Bound states of a network with five attractive vertices and one lead

The wires are AB, BD, DE, GH, IJ of length 1; AC, AJ, DF, FG, FI, GI, HK of length 2. A half-infinite lead starts at B. A continuous ψ has the energy ∫ψ′² + Σαψ(vertex)², with α = −2 at B, C, E, H and J; α = 0 at A, D, F, G, I and K. Count the levels λ = −κ² below the continuum, and bound them.

Bounds on λ and κ are rounded outwards (lower ones down, upper ones up), and for the supersolution κ coth κℓ is rounded down and κ/sinh κℓ up. Percentages and factors come from the printed bounds, and are rounded up.

For given vertex values, named after the vertices, the least energy is approached with ψ linear on the wires and nearly constant on the leads:

2A² − 3C²/2 + 5D²/2 − E² + 3F²/2 + 2G² − H²/2 + 2I² − J²/2 + K²/2 − 2AB − AC − AJ − 2BD − 2DE − DF − FG − FI − 2GH − GI − HK − 2IJ
= −(3/2)(C + A/3)² − (E + D)² + (1/2)(K − H)² − (H + G)² + (13/6)(A − 6B/13 − 3J/13)² − (6/13)(B + 13D/6 + J/2)² + (17/3)(D − 3F/34 + 3J/34)² + 3(G − F/6 − I/6)² + (70/51)(F − 17I/40 + 9J/280)² + (267/160)(I − 157J/267)² − (2098/1869)J².

With five negative squares, there are exactly five negative levels.

Cutting every wire at its midpoint lowers all levels, and forcing ψ = 0 at a vertex's neighbours raises the lowest. Either way, each attractive vertex is left at the centre of a star, whose κ solves one equation.

vertex | cut star | pinned star
B | κ[1 + 2 tanh(κ/2)] = 2, κ ≤ 1.028 | unbound: Σ1/ℓ = 2 ≥ 2
C | κ[tanh(κ)] = 2, κ ≤ 2.066 | κ[coth(2κ)] = 2, κ ≥ 1.99
E | κ[tanh(κ/2)] = 2, κ ≤ 2.4 | κ[coth(κ)] = 2, κ ≥ 1.91
H, J | κ[tanh(κ/2) + tanh(κ)] = 2, κ ≤ 1.362 | κ[coth(κ) + coth(2κ)] = 2, κ ≥ 0.742

So −5.76 ≤ λ₁ ≤ −3.96.

For given vertex values, the least energy plus κ²∫ψ² is a quadratic form. Its matrix Q has the diagonal α + κ×(leads) + Σκ coth κℓ and the off-diagonals −κ/sinh κℓ. At κ = 2.01, (κ coth κℓ, κ/sinh κℓ) is (2.083, 0.549) for ℓ = 1; (2.011, 0.073) for ℓ = 2. Rounded down and applied to (1, 1, 20, 1, 7, 1, 1, 1, 1, 1, 1), Q gives

A: 6.105×1 − 0.549×1 − 0.073×(20 + 1) = 4.023
B: 4.176×1 − 0.549×(1 + 1) = 3.078
C: 0.011×20 − 0.073×1 = 0.147
D: 6.177×1 − 0.549×(1 + 7) − 0.073×1 = 1.712
E: 0.083×7 − 0.549×1 = 0.032
F: 6.033×1 − 0.073×(1 + 1 + 1) = 5.814
G: 6.105×1 − 0.073×(1 + 1) − 0.549×1 = 5.41
H: 2.094×1 − 0.549×1 − 0.073×1 = 1.472
I: 6.105×1 − 0.073×(1 + 1) − 0.549×1 = 5.41
J: 2.094×1 − 0.073×1 − 0.549×1 = 1.472
K: 2.011×1 − 0.073×1 = 1.938

Such a positive vector with no negative row (a supersolution) makes Q positive semidefinite, so λ₁ ≥ −4.0401. In general Q has one negative pivot for each level below −κ². Take the pivots from A to K.

At κ = 2 they are 6.08, 4.10, 0.00045, 6.07, 0.025, 6.00, 6.08, 2.03, 6.08, 2.02, 2.00, and at 1.999 the negative one is C's −0.00055, so −4.0000 ≤ λ₁ ≤ −3.9960.
At κ = 1.975 they are 6.01, 4.03, −0.025, 6.00, 0.00053, 5.83, 6.00, 1.98, 6.00, 1.98, 1.97, and at 1.974 the negative ones are C's −0.026 and E's −0.00043, so −3.9007 ≤ λ₂ ≤ −3.8966.
At κ = 0.974 they are 3.33, 1.35, −1.01, 3.07, −0.942, 3.02, 3.30, 0.089, 3.20, 0.054, 0.0069, and at 0.973 the negative ones are C's −1.0, E's −0.94 and K's −0.023, so −0.9487 ≤ λ₃ ≤ −0.9467.
At κ = 0.938 they are 3.24, 1.26, −1.05, 2.94, −0.978, 2.93, 3.21, 0.027, 2.89, −0.031, 0.126, and at 0.937 the negative ones are C's −1.0, E's −0.98, J's −0.035 and K's −0.046, so −0.8799 ≤ λ₄ ≤ −0.8779.
At κ = 0.456 they are 2.33, 0.192, −1.62, −1.57, −0.339, 2.23, 2.25, −0.716, 2.19, 0.038, 0.877, and at 0.455 the negative ones are C's −1.6, D's −1.6, E's −0.35, H's −0.72 and J's −0.0025, so −0.20794 ≤ λ₅ ≤ −0.20702.

Against those upper bounds, κ² of the deepest cut stars overstates the binding energies by at most 45%, 9.6%, 96%, a factor of 2.2 and a factor of 5.2, and the supersolution, with κ set just above the numerical ground state's, overstates the first by at most 1.2%.